Confining the equilibrium size of ¹A₁ in two electrons on three charges 5/4 (isosceles triangle with apex angle 45°)

Two electrons move in the continuum around fixed point charges: X(1) and X(3) are each a distance R from X(2), at an angle of 45°. In atomic units Ĥ = h₁ + h₂ + 1/r₁₂ + C/R, with h = −∇²/2 − (5/4)/r_X(1) − (5/4)/r_X(2) − (5/4)/r_X(3). Here C/R is the centres' exact repulsion, so C is (25/16)/0.765 + 2·(25/16)/1 ≈ 5.167. The point group is C2v, with X(1) at (0, 0.38, −0.31)R, X(2) at (0, 0, 0.62)R and X(3) at (0, −0.38, −0.31)R. E(R) is the lowest level in ¹A₁ (totally symmetric). Where is its minimum, with the shape held fixed?

Bounds are rounded outwards (lower ones down, upper ones up), C is rounded down in the bound for small R, and each chord's constant term comes from its rounded slope. Gaps and percentages come from the printed numbers, and the gaps are rounded up.

At each size, h is replaced by certified lower bounds on its levels, and 1/r₁₂ by the smaller (Q r₁₂ Q)⁻¹ on a set Q of orbital pairs. That is Bazley's lower bound on E, and it also gives a ρ below the next level. A normalized ψ of K correlated Gaussians gives the upper bound λ, with residual r = (Ĥ − λ)ψ. For a shift c that makes Ĥ + c positive, (Ĥ − E)(Ĥ − ρ)/(Ĥ + c) ≥ 0. This weighted form of Temple's inequality puts E within the gap μ(ρ + c)/(ρ − λ) of λ, for a certified μ ≥ ⟨r|(Ĥ + c)⁻¹|r⟩, rounded up far enough to cover the rounding of λ. An uncertified scan with a small basis locates the well and guides the choice of sizes. At R = 2, where ρ = −1.007 and c = 4.517:

K | λ | weighted gap
8 | −1.642 | 0.0286·3.51/0.635 ≤ 0.159
16 | −1.6517 | 0.00635·3.51/0.6447 ≤ 0.0346
32 | −1.65395 | 0.00124·3.51/0.64695 ≤ 0.00673
64 | −1.654374 | 0.000133·3.51/0.647374 ≤ 0.000722
128 | −1.6544182 | 1.35×10⁻⁵·3.51/0.6474182 ≤ 0.0000732
256 | −1.65442243 | 1.79×10⁻⁶·3.51/0.64742243 ≤ 0.00000971

The well's lowest upper bound is U = −1.65442243, at R = 2. Other sizes, each with its own c, can do with fewer Gaussians where they lie well above that:

R | Bazley | ρ | K | λ | weighted gap | best lower bound L | seconds
0.9 | −0.9306 | 0.801 | 8 | −0.8657 | 0.0242·6.861/1.6667 ≤ 0.0997 | −0.9306 | 5.6
1.6 | −1.6482 | −0.716 | 64 | −1.615487 | 0.000111·4.655/0.899487 ≤ 0.000575 | −1.616062 | 9.7
1.88 | −1.6785 | −0.937 | 128 | −1.6518743 | 1.45×10⁻⁵·3.615/0.7148743 ≤ 0.0000734 | −1.6519477 | 19
1.965 | −1.6802 | −0.989 | 256 | −1.65424236 | 1.72×10⁻⁶·3.682/0.66524236 ≤ 0.00000952 | −1.65425188 | 59
1.987 | −1.6790 | −0.999 | 256 | −1.65440435 | 1.69×10⁻⁶·3.501/0.65540435 ≤ 0.00000903 | −1.65441338 | 61
2 | −1.6790 | −1.007 | 256 | −1.65442243 | 1.79×10⁻⁶·3.51/0.64742243 ≤ 0.00000971 | −1.65443214 | 57
2.008 | −1.6786 | −1.011 | 256 | −1.65440609 | 1.74×10⁻⁶·3.517/0.64340609 ≤ 0.00000952 | −1.65441561 | 58
2.028 | −1.6782 | −1.021 | 256 | −1.6542768 | 1.91×10⁻⁶·3.532/0.6332768 ≤ 0.0000107 | −1.6542875 | 59
2.1 | −1.6755 | −1.055 | 128 | −1.6528562 | 1.44×10⁻⁵·3.385/0.5978562 ≤ 0.0000816 | −1.6529378 | 19
2.35 | −1.6584 | −1.152 | 64 | −1.63945 | 0.000152·3.35/0.48745 ≤ 0.00105 | −1.64050 | 9.1
3.2 | −1.5726 | −1.323 | 32 | −1.5624 | 0.00141·3.163/0.2394 ≤ 0.0187 | −1.5726 | 5.9
5.5 | −1.4672 | −1.440 | 8 | −1.442 | 0.00386·3.321/0.002 ≤ 6.410 | −1.4672 | 3.9
10 | −1.4948 | −1.489 | 8 | −1.4918 | 0.00113·3.695/0.0028 ≤ 1.4912 | −1.4948 | 4.6
17 | −1.5314 | −1.531 | 8 | −1.520 | no bound | −1.5314 | 11
28 | −1.5391 | −1.538 | 8 | −1.5368 | no bound | −1.5391 | 4.8
45 | −1.5478 | −1.548 | 8 | −1.5463 | no bound | −1.5478 | 5.6
70 | −1.5584 | −1.557 | 8 | −1.5519 | no bound | −1.5584 | 13

Scaling lengths by R turns R²Ĥ into a kinetic energy plus R times a fixed potential, so R²E is concave and lies above its chords. Between sizes a and b, R²(E − U) is therefore at least its own chord less |U|(R − a)(b − R). Give each size with L > U the reach w = R√((L − U)/|U|), rounded down. By Cauchy–Schwarz, E stays above U between two sizes whose reaches add up to more than the step between them:

R | L − U | w | w + next w, against the step
0.9 | 0.72382243 | 0.595 | 0.838 > 0.7
1.6 | 0.03836043 | 0.243 | 0.3157 > 0.28
1.88 | 0.00247473 | 0.0727 | 0.0926 > 0.085
1.965 | 0.00017055 | 0.0199 | 0.02454 > 0.022
1.987 | 0.00000905 | 0.00464 | —
2 | −0.00000971 | no reach | —
2.008 | 0.00000682 | 0.00407 | 0.02237 > 0.02
2.028 | 0.00013493 | 0.0183 | 0.0812 > 0.072
2.1 | 0.00148463 | 0.0629 | 0.2779 > 0.25
2.35 | 0.01392243 | 0.215 | 0.926 > 0.85
3.2 | 0.08182243 | 0.711 | 2.561 > 2.3
5.5 | 0.18722243 | 1.85 | 4.95 > 4.5
10 | 0.15962243 | 3.1 | 7.73 > 7
17 | 0.12302243 | 4.63 | 12.02 > 11
28 | 0.11532243 | 7.39 | 18.79 > 17
45 | 0.10662243 | 11.4 | 28.2 > 25
70 | 0.09602243 | 16.8 | —

For small R, uniting the centres and dropping the electrons' repulsion (1s², charge 15/4) gives E ≥ −14.0625 + 5.1665/R, which is at least −1.15 up to R = 0.4. Its reach there is 0.22, and 0.815 > 0.5 joins it to R = 0.9. For large R, the lowest level of h is above −0.8255 at R = 70 and never falls on stretching (Lieb and Simon), so from there on E ≥ −1.6510 > U. Over all R, then, E is lowest between R = 1.987 and 2.008 (±0.53%). The chords there, rounded down to R²E ≥ 6.58610835 − 6.60191846R and 6.62753698 − 6.62263277R, keep E above −1.6544417 and −1.6544331, so that minimum is in [−1.6544417, −1.65442243]. E is at least −1.4672 at R = 5.5 and down to −1.5519 or less at 70, so a barrier separates the well from the latter size. Scaling a trial function of kinetic energy T from its own size a gives E(R) ≤ T(a/R)² + (λ − T)(a/R). That is weakest between R = 5.5 and 10, where T = 1.5094 and 1.5609, and keeps E below −1.33 all the way. So the barrier is between 0.18722243 and 0.3244417 high. The minimum is between 0.09192243 and 0.0919417 below separated centres with one 1s electron on a charge 5/4 and one 1s electron on another charge 5/4 (−25/32 − 25/32 = −1.5625), a depth known to ±0.010%. Other ways of breaking up, or of changing shape, may lie lower. Bazley's bounds alone first exceed U at R = 1.6 and 3.2, going outwards.